Blume–Emery–Griffiths model on the pyrochlore lattice, with J₁, J₂, J₃, K₁, h and D

The infinite pyrochlore lattice has sites (0,0,0), (1,1,0), (1,0,1), (0,1,1), repeated with periods (2,2,0), (2,0,2) and (0,2,2), with metric R² = x² + y² + z². Each site has a spin S = 0 or ±1, and H = Σ J SᵢSⱼ + Σ K Sᵢ²Sⱼ² + Σ D Sᵢ² − Σ h Sᵢ, counting each pair once, with couplings labelled by symmetry class.

class | R² | example | pairs per site
1 | 2 | (0,0,0) to (1,1,0) | 3
2 | 6 | (0,0,0) to (2,−1,1) | 6
3 | 8 | (0,0,0) to (−2,2,0), no site at its midpoint | 3

Bound the ground-state energy per site, E₀, for (J₁, J₂, J₃, K₁, h, D) = (6, 1, 2, −3, 11, 3), (12, 3, 3, 1, 7, 12) and (8, 1, 5, 1, 81, 1).

With spatial averages M = ⟨S⟩, Q = ⟨S²⟩, C = ⟨SᵢSⱼ⟩ and X = ⟨Sᵢ²Sⱼ²⟩, the energy per site is E = 3J₁C₁ + 6J₂C₂ + 3J₃C₃ + 3K₁X₁ − hM + DQ. An inequality that holds in every state of a small cluster can be averaged over all the cluster's symmetry images. That makes it a linear constraint on these moments in any configuration, periodic or not. Below, a, b, c, … are the values on a cluster's sites, in order, and brackets give the classes of their pairs. Each step adds a constraint that the last optimum violates, and minimizes E again. The steps were picked from a wider search, with the final certificate known.

For (6, 1, 2, −3, 11, 3), E = −11M + 3Q + 18C₁ + 6C₂ + 6C₃ − 9X₁. Term by term, E ≥ −50 at the moments (M, Q, C₁, C₂, C₃, X₁) = (1, 0, −1, −1, −1, 1).
On the site a (0,0,0), the integer N = a has ⟨N⟩ = M and ⟨N²⟩ = Q, so N(N−1) ≥ 0 gives L₁ = −M + Q ≥ 0. It was −1 at the last optimum; now linear programming gives E ≥ −47 at (1, 1, −1, −1, −1, 1).
On (0,0,0), (1,1,0) [in class 1], (a+b)(a+b−1) ≥ 0 gives L₂ = −M + Q + C₁ ≥ 0. It was −1; now E ≥ −36 at (0, 1, −1, −1, −1, 1).
On the equilateral triangle a (0,0,0), b (−2,2,0), c (−2,0,2) [all pairs in class 3], ab + ac + bc ≥ −1 in all 3³ states, so L₃ = 1 + 3C₃ ≥ 0. It was −2; now E ≥ −32 at (0, 1, −1, −1, −1/3, 1).
On the regular tetrahedron a (0,0,0), b (1,1,0), c (1,0,1), d (0,1,1), add these lines, whose means follow the arrows:
  −3(a + b + c + d) → −12M
  3(a² + b² + c² + d²) → 12Q
  3(ab + ac + ad + bc + bd + cd) → 18C₁
  −(a²b² + a²c² + a²d² + b²c² + b²d² + c²d²) → −6X₁
Over 3⁴ states the least sum is 0, so L₄ = −2M + 2Q + 3C₁ − X₁ ≥ 0. It was −2; now E ≥ −21 at (−1, 1, −1, −1, −1/3, 1).
On a (1,1,0), b (2,2,0), c (1,0,1), d (0,1,1), e (2,0,2), f (0,2,2) [ab, ac, ad, cd, ce, df in class 1; ae, af, bc, bd, cf, de in 2; be, bf, ef in 3], N = a+b+c+d+e+f has ⟨N⟩ = 6M and ⟨N²⟩ = 6Q + 12C₁ + 12C₂ + 6C₃, so N(N−1) ≥ 0 gives L₅ = −M + Q + 2C₁ + 2C₂ + C₃ ≥ 0. It was −7/3; now E ≥ −14 at (1, 1, 1/3, −1/6, −1/3, 1).
The certificate is E + 14 = L₃ + 4L₄ + 3L₅ + 8(1 − Q) + 5(1 − X₁), in which no term is negative. From above, a search of periodic cells suggests S = −1 at (0,0,0), (1,5,0), (1,0,1), (3,2,1), (2,3,1), (0,5,1), (0,2,2), (1,3,2); otherwise S = +1, with periods (2,0,2), (2,4,−2), (−2,4,2) (16-site cell). Per cell SᵢSⱼ sums to −16 over 48, 0 over 96 and −16 over 48 pairs, and the moments are (0, 1, −1/3, 0, −1/3, 1), so E₀ = −14.
Relative to the ordering energy (a uniformly random configuration’s energy minus this one’s), −2 + 14 = 12, the gap went 300%, 275%, 183%, 150%, 58%, 0, and dropping one constraint reopens it to 17% (L₃), 67% (L₄) or 58% (L₅). The simpler choice of S = −1 where 2x + y ≡ 0, 3 mod 4; otherwise S = +1 (8-site cell) has moments (0, 1, −1/3, 1/3, −1/3, 1), so the certificate's nonzero term is L₅ = 2/3, and it lies 3·(2/3) = 2 above the lower bound.

For (12, 3, 3, 1, 7, 12), E = −7M + 12Q + 36C₁ + 18C₂ + 9C₃ + 3X₁. With L₁ to L₅, E ≥ −37/2 at (−1, 1/2, −1, −1/4, 1, 0).
On (0,0,0), (2,−1,1) [in class 2], (a+b)(a+b+1) ≥ 0 gives L₆ = M + Q + C₂ ≥ 0. It was −3/4; now E ≥ −439/24 at (−23/24, 13/24, −1, 5/12, −1/3, 0).
On the sites of L₂, ab + a²b² ≥ 0 in all 3² states, so L₇ = C₁ + X₁ ≥ 0. It was −1; now E ≥ −14 at (−1, 1, −1, 0, 0, 1).
On the regular tetrahedron a (0,0,0), b (1,1,0), c (1,0,1), d (0,1,1) [all pairs in class 1], N = a+b+c+d has ⟨N⟩ = 4M and ⟨N²⟩ = 4Q + 12C₁, so N(N−1) ≥ 0 gives L₈ = −M + Q + 3C₁ ≥ 0. It was −1; now E ≥ −8 at (−6/7, 1, −13/21, −1/7, −1/3, 13/21).
On (0,0,0), (1,1,0), (1,0,1) [all pairs in class 1], −a² − b² − c² + a²b² + a²c² + b²c² ≥ −1 in all 3³ states, so L₉ = 1 − 3Q + 3X₁ ≥ 0. It was −1/7; now E ≥ −55/7 at (−6/7, 1, −13/21, −1/7, −1/3, 2/3).
On the sites of L₈, N = a+b+c+d has ⟨N⟩ = 4M and ⟨N²⟩ = 4Q + 12C₁, so N(N+1) ≥ 0 gives L₁₀ = M + Q + 3C₁ ≥ 0. It was −12/7; now E ≥ −1 at (0, 1/2, −1/6, −1/2, 5/6, 1/6).
The certificate is E + 1 = 9L₅ + 2L₈ + L₉ + 4L₁₀. Take S = −1 at (0,0,0), (1,4,1); S = +1 at (0,4,0), (1,0,1); otherwise S = 0, with periods (2,0,2), (0,2,2), (2,2,−4) (8-site cell). Per cell SᵢSⱼ sums to −4 over 24, 0 over 48 and −4 over 24 pairs, and the moments are (0, 1/2, −1/6, 0, −1/6, 1/6), so E₀ = −1.
Relative to the ordering energy, 28/3 + 1 = 31/3, the gap went 169%, 167%, 126%, 68%, 66%, 0, and dropping one constraint reopens it to 174% (L₅), 4.3% (L₈), 9.7% (L₉) or 66% (L₁₀). The simpler choice of S = 0 everywhere has moments (0, 0, 0, 0, 0, 0), so the certificate's nonzero term is L₉ = 1, and it lies 1 above the lower bound.

For (8, 1, 5, 1, 81, 1), E = −81M + Q + 24C₁ + 6C₂ + 15C₃ + 3X₁. With L₁ to L₁₀, E ≥ −78 at (1, 1, 2/9, −1/18, −1/3, 2/3).
On (0,0,0), (−2,2,0) [in class 3], −a − b + ab ≥ −1 in all 3² states, so L₁₁ = 1 − 2M + C₃ ≥ 0. It was −4/3; now E ≥ −62 at (1, 1, 2/9, −13/18, 1, 2/3).
On the sites of L₂, −a − b + a² + b² + ab − a²b² ≥ 0 in all 3² states, so L₁₂ = −2M + 2Q + C₁ − X₁ ≥ 0. It was −4/9; now E ≥ −53 at (1, 1, 2/3, −1, 1, 2/3).
On the sites of L₂, −a² − b² + a²b² ≥ −1 in all 3² states, so L₁₃ = 1 − 2Q + X₁ ≥ 0. It was −1/3; now E ≥ −134/3 at (5/6, 5/6, 2/3, −1, 2/3, 2/3).
On the sites of L₅, N = a+b+c+d+e+f has ⟨N⟩ = 6M and ⟨N²⟩ = 6Q + 12C₁ + 12C₂ + 6C₃, so (N−4)(N−5) ≥ 0 gives L₁₄ = 10 − 27M + 3Q + 6C₁ + 6C₂ + 3C₃ ≥ 0. It was −10; now E ≥ −112/3 at (1/2, 2/3, 0, 1/4, 0, 1/3).
On the sites of L₈, N = a+b+c+d has ⟨N⟩ = 4M and ⟨N²⟩ = 4Q + 12C₁, so (N−2)(N−3) ≥ 0 gives L₁₅ = 3 − 10M + 2Q + 6C₁ ≥ 0. It was −2/3; now E ≥ −36 at (1/2, 1, 0, 1/12, 0, 1).
On a cluster of 9 sites, optimized weights (not listed), checked on all 3⁹ states, give L₁₆ = 27 − 55M − 11Q + 21C₁ + 8C₂ + 5C₃ + 10X₁ ≥ 0. It was −5/6; now E ≥ −427/12 at (17/24, 19/24, 5/12, 1/2, 5/12, 7/12).
The certificate is E + 427/12 = (23/2)L₁₁ + 7L₁₂ + 5L₁₃ + (1/3)L₁₄ + (3/4)L₁₅ + (1/2)L₁₆. Take S = 0 at (0,1,−3), (1,3,−2), (3,0,−1), (−2,1,−1), (1,−3,0), (−4,0,0), (0,0,0), (5,1,0), (2,2,0), (2,6,0), (−1,−2,1), (2,−1,1), (−2,3,1), (1,4,1), (1,8,1), (−1,1,2), (−4,2,2), (4,2,2), (−1,5,2), (0,−1,3), (3,0,3), (1,2,3), (2,5,3), (3,3,4), (0,4,4), (0,1,5), (1,0,9); otherwise S = +1, with periods (4,4,−4), (6,0,6), (0,6,6) (108-site cell). Per cell SᵢSⱼ sums to 162 over 324, 381 over 648 and 162 over 324 pairs, and the moments are (3/4, 3/4, 1/2, 127/216, 1/2, 1/2), so −427/12 ≤ E₀ ≤ −1277/36. The gap, (1/3)·(1/36) + (1/2)·(11/54) = 1/9, comes from L₁₄ = 1/36 and L₁₆ = 11/54. The search did not close it.
Relative to the ordering energy, 2 + 1277/36 = 1349/36, the gap went 113%, 71%, 47%, 25%, 5.0%, 1.4%, 0.30%, and dropping one constraint widens it to 27% (L₁₁), 1.4% (L₁₂), 2.4% (L₁₃), 0.74% (L₁₄), 0.39% (L₁₅) or 1.4% (L₁₆). The simpler choice of S = 0 at (0,0,0), (1,5,0), (5,0,1), (3,2,1), (1,3,2), (2,1,3), (0,1,5); otherwise S = +1, with periods (4,−2,2), (2,4,−2), (−2,2,4) (28-site cell) has moments (3/4, 3/4, 1/2, 33/56, 1/2, 1/2), so the certificate's nonzero terms are L₁₄ = 1/28 and L₁₆ = 3/14, and it lies (1/3)·(1/28) + (1/2)·(3/14) = 5/42 above the lower bound.

The searches whose results were kept took 2 s.